A sum of squares for a cluster–Ising model on an infinite chain of period three

Each site has a spin ½ with Pauli matrices X, Y, Z, and a string is a product of these. H is the sum of h over all shifts of the site numbers by multiples of 3. Enclose the ground-state energy per cell, e₀, for
  (a) h = −Z₃X₄Z₅ − Z₁X₂Z₃ − Z₂X₃Z₄ − 2X₁X₂ − X₂X₃ − X₃X₄
  (b) h = −2Z₃X₄Z₅ − 2Z₁X₂Z₃ − Z₂X₃Z₄ + 3Z₁Z₂ − 3Z₂Z₃ − 3Z₃Z₄

Bounds are rounded outwards (lower ones down, upper ones up). Unless stated otherwise, percentages come from the rounded numbers as printed.

(a) Giving each term its own lowest eigenvalue, e₀ ≥ −7. The aim is to write the energy as a constant plus squares A†A, whose means cannot be negative. H is unchanged by shifts. Average the ground state over them, and write ≃ between operators that then have equal means. In A†A, two strings with real coefficients leave a cross term only if they commute, and a relative factor i reverses that. Take
  A₁ = 2Z₁X₂Z₃ − 4Z₂X₃Z₄ + 3iZ₂X₃Y₄X₅
    A₁†A₁ = 29 − 16Z₁Y₂Y₃Z₄ − 24X₄X₅ ≃ 29 − 16Z₁Y₂Y₃Z₄ − 24X₁X₂
  A₂ = 6 − 2Z₁X₂Z₃ − 2Z₂X₃Z₄ − 3X₁X₂ − 2X₂X₃
    A₂² = 57 − 24Z₁X₂Z₃ − 24Z₂X₃Z₄ − 36X₁X₂ − 24X₂X₃ + 8Z₁Y₂Y₃Z₄ + 12X₁X₃
  A₃ = 4 − 2Z₃X₄Z₅ − 2X₃X₄ − X₁X₃
    A₃² = 25 − 16Z₃X₄Z₅ − 16X₃X₄ − 8X₁X₃ + 4X₁X₄
Let W = A₁†A₁ + 2A₂² + 3A₃², and compare it with the energy term by term:
operator | coefficient in W | in 48h
Z₃X₄Z₅ | 3·(−16) = −48 | −48
Z₁X₂Z₃ | 2·(−24) = −48 | −48
Z₂X₃Z₄ | 2·(−24) = −48 | −48
X₁X₂ | −24 + 2·(−36) = −96 | −96
X₂X₃ | 2·(−24) = −48 | −48
X₃X₄ | 3·(−16) = −48 | −48
Z₁Y₂Y₃Z₄ | −16 + 2·8 = 0 | 0
X₁X₃ | 2·12 + 3·(−8) = 0 | 0
X₁X₄ | 3·4 = 12 | 0
1 | 29 + 2·57 + 3·25 = 218 | 0
So 48h ≃ W − 218 − 12X₁X₄. As ⟨W⟩ ≥ 0 and no string's mean exceeds 1 in size, e₀ ≥ (−218 − 12)/48 = −115/24 ≥ −4.7917.

For an upper bound, start from the uniform mixture with X₁X₂ = X₂X₃ = X₃X₄ = 1, repeated every three sites. With c = cos θ and s = sin θ, U = exp(iθG/2) has U†PU = cP + i·sPG if P anticommutes with G. Apply U, with all its repeats, in turn for
  G = Z₃Y₅, c₁ = 40/41, s₁ = 9/41
  G = Y₁Z₃, c₂ = 40/41, s₂ = 9/41
  G = Z₂Y₄, c₃ = 40/41, s₃ = 9/41
Only products of the fixed strings have nonzero means in the starting state, so ⟨Z₃X₄Z₅⟩ = s₁c₂c₃ = 14400/68921, ⟨Z₁X₂Z₃⟩ = c₁s₂c₃² = 576000/2825761, ⟨Z₂X₃Z₄⟩ = c₁c₂²s₃ = 576000/2825761, ⟨X₁X₂⟩ = c₁c₂c₃² = 2560000/2825761, ⟨X₂X₃⟩ = c₁²c₂c₃ = 2560000/2825761, ⟨X₃X₄⟩ = c₁c₂²c₃ = 2560000/2825761. This gives ⟨h⟩ = −14400/68921 − 576000/2825761 − 576000/2825761 − 2·(2560000/2825761) − 2560000/2825761 − 2560000/2825761 ≤ −4.2404.

Hence −4.7917 ≤ e₀ ≤ −4.2404, a gap of 13% of the trial energy's depth below the spectrum's mean (at 0). A ring of 12 sites gives −4.318 (uncertified). Of the unrounded lower bound's slack in that ring, in shares rounded to add up, the squares in turn hold 22%, 35%, 36%, and the leftover terms 7%.

(b) Term by term, e₀ ≥ −14. Average as before. Take
  A₁ = 12Z₃X₄Z₅ − 4Z₃Z₄ + iZ₂Y₃ + 10iY₄Z₅ − 3Z₂Y₃Y₄Z₅
    A₁†A₁ = 270 − 240Z₃Z₄ − 80Z₂X₃Z₄ − 80Z₃X₄Z₅ + 20Z₂Y₃Y₄Z₅
  A₂ = 3 − 2Z₁X₂Z₃ + Z₁Z₂ − 2Z₂Z₃ + iY₂Z₃ − Z₁Z₃
    A₂†A₂ = 20 − 10Z₁X₂Z₃ + 14Z₁Z₂ − 14Z₂Z₃ − 10Z₁Z₃
  A₃ = 10 − 4Z₃X₄Z₅ + 8Z₄Z₆ − Z₂Y₃Y₄Z₅
    A₃² = 181 − 80Z₃X₄Z₅ + 160Z₄Z₆ − 20Z₂Y₃Y₄Z₅ + 8Z₂X₃Z₄ ≃ 181 − 80Z₃X₄Z₅ + 160Z₁Z₃ − 20Z₂Y₃Y₄Z₅ + 8Z₂X₃Z₄
Let W = A₁†A₁ + 16A₂†A₂ + A₃²:
operator | in W | in 80h
Z₃X₄Z₅ | −80 − 80 = −160 | −160
Z₁X₂Z₃ | 16·(−10) = −160 | −160
Z₂X₃Z₄ | −80 + 8 = −72 | −80
Z₁Z₂ | 16·14 = 224 | 240
Z₂Z₃ | 16·(−14) = −224 | −240
Z₃Z₄ | −240 | −240
Z₂Y₃Y₄Z₅ | 20 − 20 = 0 | 0
Z₁Z₃ | 16·(−10) + 160 = 0 | 0
1 | 270 + 16·20 + 181 = 771 | 0
So 80h ≃ W − 771 − 8Z₂X₃Z₄ + 16Z₁Z₂ − 16Z₂Z₃. Thus e₀ ≥ (−771 − 8 − 16 − 16)/80 = −10.1375.

For an upper bound, start from the uniform mixture with Z₁Z₂ = −1, Z₂Z₃ = Z₃Z₄ = 1, repeated every three sites. Apply U, with all its repeats, in turn for
  G = Z₃Y₄, c₁ = 24/25, s₁ = 7/25
  G = Z₁Y₂, c₂ = 24/25, s₂ = −7/25
Then ⟨Z₃X₄Z₅⟩ = s₁ = 7/25, ⟨Z₁X₂Z₃⟩ = −s₂ = 7/25, ⟨Z₂X₃Z₄⟩ = 0, ⟨Z₁Z₂⟩ = −c₁c₂ = −576/625, ⟨Z₂Z₃⟩ = c₂ = 24/25, ⟨Z₃Z₄⟩ = c₁ = 24/25. This gives ⟨h⟩ = −2·(7/25) − 2·(7/25) + 3·(−576/625) − 3·(24/25) − 3·(24/25) = −9.6448.

Hence −10.1375 ≤ e₀ ≤ −9.6448, a gap of 5.1% of the trial energy's depth below the spectrum's mean (at 0). A ring of 12 sites gives −9.759. The squares hold 26%, 23%, 20%, and the leftover terms 31%.